Relaxation rate of a facilitated spin chain

In equilibrium the sites of an infinite chain independently hold 0 or 1, with probabilities 1/3 and 2/3. Site i is redrawn at rate 1 if at least one of the sets {i − 1, i + 1}, {i + 1, i + 2} and {i + 2, i + 3} holds only 1's, and is frozen otherwise. Bound the generator's gap Δ.

All bounds are rounded outwards (lower ones down, upper ones up). The percentage width comes from the printed bounds, as does the percentage after “at least”, which is rounded down.

Minus the generator is H = Σhᵢ, where hᵢ = g(1 − average over site i), and the rate g depends on the context, which is written with a dot for that site. A site with 111 on its right is always mobile, so that string can spread to free any site, and only constants are invariant.

On 2 free sites (in parentheses) between fixed ones, the nonzero blocks of H are
0(00,01)011 (and 4 more with this spectrum): [[2,−2], [−1,1]]/3, eigenvalues 0, 1
0(00,01,10,11)110 (and 3 more with this spectrum): [[4,−2,−2,0], [−1,3,0,−2], [−1,0,3,−2], [0,−1,−1,2]]/3, eigenvalues 0, 1 (×2), 2
0(01,10,11)100 (and 3 more with this spectrum): [[2,0,−2], [0,2,−2], [−1,−1,2]]/3, eigenvalues 0, 2/3, 4/3
1(00,01,10,11)011: [[2,−2,0,0], [−1,3,0,−2], [0,0,2,−2], [0,−1,−1,2]]/3, characteristic polynomial x(x − 1)(3x² − 6x + 2), eigenvalues 0, (3 − √3)/3, 1, (3 + √3)/3

On 3 free sites, the slowest blocks of H are
0(000,001,010,011,100,101,110,111)110 (and 1 more with this spectrum): [[4,−2,−2,0,0,0,0,0], [−1,5,0,−2,0,−2,0,0], [−1,0,3,−2,0,0,0,0], [0,−1,−1,4,0,0,0,−2], [0,0,0,0,4,−2,−2,0], [0,−1,0,0,−1,4,0,−2], [0,0,0,0,−1,0,3,−2], [0,0,0,−1,0,−1,−1,3]]/3, characteristic polynomial x(x − 1)²(x − 2)(3x² − 6x + 2)(3x² − 12x + 11), eigenvalues 0, (3 − √3)/3, 1 (×2), (6 − √3)/3, (3 + √3)/3, …
0(010,011,100,101,110,111)011: [[2,−2,0,0,0,0], [−1,3,0,0,0,−2], [0,0,2,−2,0,0], [0,0,−1,3,0,−2], [0,0,0,0,2,−2], [0,−1,0,−1,−1,3]]/3, characteristic polynomial x(3x − 1)(x − 1)(3x − 4)(9x² − 21x + 8), eigenvalues 0, 1/3, (7 − √17)/6, 1, 4/3, …
1(010,011,100,101,110,111)011: [[4,−2,0,0,−2,0], [−1,3,0,0,0,−2], [0,0,2,−2,0,0], [0,0,−1,3,0,−2], [−1,0,0,0,3,−2], [0,−1,0,−1,−1,3]]/3, characteristic polynomial x(x − 1)²(27x³ − 108x² + 123x − 32), eigenvalues 0, 0.368, 1 (×2), 1.53, 2.10

Upper bounds. A test function Σₓe^(ikx)uₓ gives Δ ≤ f/S, its Dirichlet form over its variance, per site. Below, [w] is 1 where the string w occurs and 0 elsewhere. For u = [000000] at k = 0, f sums probability × rate × |change|² over one direction of each move that contributes: 00000(1→0)011 8/19683 × 1/3 × 4; 00000(1→0)11 8/6561 × 1/3 × 1; 10000(1→0)011 16/19683 × 1/3 × 1. S is the Fourier sum of the covariances at all distances, and both come from unrounded values. The best few distinct bounds from each length of string, with k the best multiple of π/2 or π/3 for each u:
u | mean | covariance at distance 0, 1, … | k | S | f | Δ ≤
[0] | 1/3 | 2/9 | 0 | 2/9 | 40/243 | 20/27
[00] | 1/9 | 8/81, 2/81 | 0 | 4/27 | 8/81 | 2/3
[10] | 2/9 | 14/81, −4/81 | π | 22/81 | 16/81 | 8/11
[000] | 1/27 | 26/729, 8/729, 2/729 | 0 | 46/729 | 8/243 | 12/23
[100] | 2/27 | 50/729, −4/729, −4/729 | π/2 | 58/729 | 112/2187 | 56/87
[0000] | 1/81 | 80/6561, 26/6561, 8/6561, 2/6561 | 0 | 152/6561 | 8/729 | 9/19
[00000] | 1/243 | 242/59049, 80/59049, 26/59049, 8/59049, … | 0 | 158/19683 | 8/2187 | 36/79
[000000] | 1/729 | 0.00137, 0.000455, 80/531441, 26/531441, … | 0 | 1444/531441 | 8/6561 | 162/361
Optimizing u on 2, 3, 7, 9 sites (2, 4, 64, 256 parameters, 0.2 s) gives Δ ≤ 0.616, 0.460, 0.197, 0.172 at k = 0.

Lower bounds. Let εₘ be the least nonzero level of m consecutive terms with the worst fixed boundary. Terms more than 3 apart commute, so their products are ≥ 0, and ‖h‖ ≤ 1. Squaring the block and adding its translates, as Knabe did, then gives Δ ≥ (mεₘ − 3²)/(m − 3), which no length below makes positive. More flexibly, a semidefinite program makes Σᵢⱼhᵢhⱼ/(m − |i − j|) − γΣhᵢ/m + Y⊗1 − 1⊗Y ≥ 0 on the block, where Y acts on the excited states of m − 1 terms, within each class of strings that they connect. Over all translates Y cancels and only distant products are missing, so H² ≥ γH and Δ ≥ γ.
m | largest matrix | εₘ ≥ | that boundary | unknowns in Y | γ | seconds
4 | 16 | 0.2734 | 0…011 | 225 | fails (≈ −0.023) | 0.05
5 | 32 | 0.2744 | 0…011 | 993 | 0.0582 | 0.4
6 | 64 | 0.2381 | 0…110 | 4176 | 0.0872 | 14
7 | 128 | 0.2123 | 0…110 | – | not run | 0.07
8 | 256 | 0.1938 | 0…110 | – | not run | 0.2

What mattered at m = 5. Each version of that inequality is limited by a worst block state (uncertified), whose products at distance 0, 1, … add up to about the best γ, in units of its energy. With Y = 0 it has 20, 19, 16, 26, 19% of its energy on successive terms (averaged over degenerate states), whereas Y forces equal shares.
version | % of its energy in the leading contexts | products by distance | γ
Y = 0 | 0·011: 29, 1·111: 26, 0·111: 25, 1·110: 8, the rest: 12 | 1.000, 0.195, −0.846, −0.821, 0.009 | none
no products beyond distance 3 | 1·011: 23, 0·011: 18, 1·111: 17, 0·111: 16, the rest: 26 | 1.000, 0.022, −0.584, −0.441 | none
full | 1·011: 23, 1·111: 19, 0·011: 18, 0·111: 17, the rest: 23 | 1.0000, 0.0372, −0.5469, −0.4530, 0.0210 | 0.0582

So 0.0872 ≤ Δ ≤ 0.172, a width of 49% of the upper bound. The level ε₈ exceeds Δ by at least 12%.